Temple's bound for an excited level of the bare nuclei of PH₅ with one electron, PH₅¹⁹⁺

Nucleus 1 (charge 15) is at (0,0,0); nuclei 2–4 (charge 1) are at height z = 0, 2.7 from the z axis, at azimuths 0°, 120° and 240°; nucleus 5 (charge 1) is at (0,0,2.8); nucleus 6 (charge 1) is at (0,0,−2.8). They are held fixed. An electron in ℝ³, at distances r₁, …, r₆ from them, has H = −½Δ − 15/r₁ − 1/r₂ − … − 1/r₆ in atomic units. We enclose the lowest level E that transforms like z under D₃h, about the centroid, from a trial function's mean ⟨H⟩ and variance σ².

Bounds are rounded outwards (lower ones down, upper ones up), and gaps come from the printed numbers. Each basis's ⟨H⟩ and Eckart's numerator are rounded up, and ρ and Eckart's denominator down.

The point group D₃h makes the sites within {2–4} and {5,6} equivalent. The distances, which the sums use unrounded, are
site | to 1 | to 2 | to 3 | to 4 | to 5 | to 6 | others' charge/distance, summed
1 | 0 | 2.7 | 2.7 | 2.7 | 2.8 | 2.8 | 1.83
2 | 2.7 | 0 | 4.68 | 4.68 | 3.89 | 3.89 | 6.50
5 | 2.8 | 3.89 | 3.89 | 3.89 | 0 | 5.6 | 6.31

All trial functions below have E's symmetry. If ρ is at most the next level of that symmetry, then ⟨(H−E)(H−ρ)⟩ ≥ 0, so E ≥ ⟨H⟩ − σ²/(ρ − ⟨H⟩) once ⟨H⟩ < ρ. Birman–Schwinger with N Sturmian shells on each of the 6 sites and a bounded tail certifies these floors under the first three such levels:
N | lowest | second | third | time
2 | −42.1 | −26.9 | −23.4 | 10 ms
4 | −36.2 | −18.1 | −11.6 | 10 ms
6 | −33.8 | −16.4 | −10.2 | 10 ms
8 | −32.5 | −15.6 | −9.63 | 30 ms
12 | −31.2 | −15.0 | −9.24 | 0.1 s
19 | −30.30 | −14.58 | −9.053 | 2.7 s
So take ρ = −14.6.

Now give each site Gaussians with exponents 0.5×2.5ʲ, j = 0–32 for s, 0–16 for p, 0–7 for d and 2–5 for f, and keep their combinations of that symmetry; the interval integrals take 5.1 s. Temple uses the Ritz vector, and Lehmann's bound is Temple's maximized over the basis, which grows in j or in angular momentum, whichever gives the smaller σ². The split is the percentage of σ² within 0.015 of a site, from 0.015 to 0.15, and beyond 0.15 (uncertified).
basis | size | ⟨H⟩ | σ² ≤ | split | Temple | Lehmann | its gap/(−E)
s, j≤4 | 5 | −6.722 | 2.96 | 2/3/95 | none | none | –
s, j≤7 | 8 | −6.722 | 2.91 | 2/1/97 | none | none | –
s, j≤11 | 12 | −6.722 | 2.90 | 1/1/98 | none | none | –
sp, j≤11 | 48 | −29.95074 | 0.0897 | 44/3/53 | −29.9566 | −29.9562 | 0.018%
sp, j≤16 | 68 | −29.95074 | 0.0502 | 1/4/95 | −29.9541 | −29.9538 | 0.010%
sp, j≤21 | 73 | −29.95074 | 0.0502 | 1/4/95 | −29.9541 | −29.9538 | 0.010%
sp, j≤26 | 78 | −29.95074 | 0.0502 | 1/4/95 | −29.9541 | −29.9538 | 0.010%
sp, j≤32 | 84 | −29.95074 | 0.0502 | 1/4/95 | −29.9541 | −29.9538 | 0.010%
spd, j≤32 | 100 | −29.95075 | 0.0503 | 1/4/95 | −29.9541 | −29.9538 | 0.010%
spdf, j≤32 | 120 | −29.95075 | 0.0503 | 1/4/95 | −29.9541 | −29.9538 | 0.010%
In the last row Temple's bound is 0.0503/15.4 ≈ 0.0033 under ⟨H⟩, and beats the Sturmian floor −30.30.

Leaving out some of the 120 functions moves the two unrounded bounds as follows:
left out | ⟨H⟩ rises by | Lehmann falls by
j>11 | 2.4×10⁻⁷ | 0.0024
exponents up to 1.25 | 0.00029 | 5.3×10⁻⁵
p | 22 | no bound is left
d | 1.6×10⁻⁵ | 8.4×10⁻⁶
f | 7.8×10⁻⁷ | 4.1×10⁻⁷
those on {1} | 20 | no bound is left
those on {2–4} | 1.8×10⁻⁵ | 8.7×10⁻⁶
those on {5,6} | 3.0×10⁻⁵ | 1.5×10⁻⁵

With ρ = −26.9 from N = 2, Temple's last gap would be 0.016 in place of 0.0033. Lehmann's method with two levels under ρ = −9.06 gives E ≥ −29.9530. Its floor for the second level of this symmetry, with the second Ritz value, puts that level in [−14.341, −14.325], which is [15.609, 15.628] above E. By Eckart's inequality, at most (⟨H⟩ − E)/(ρ − E) ≤ 0.0023/15.3 ≤ 0.00016 of the last Ritz vector's squared norm lies outside the true state. Altogether −29.953 ≤ E ≤ −29.95075.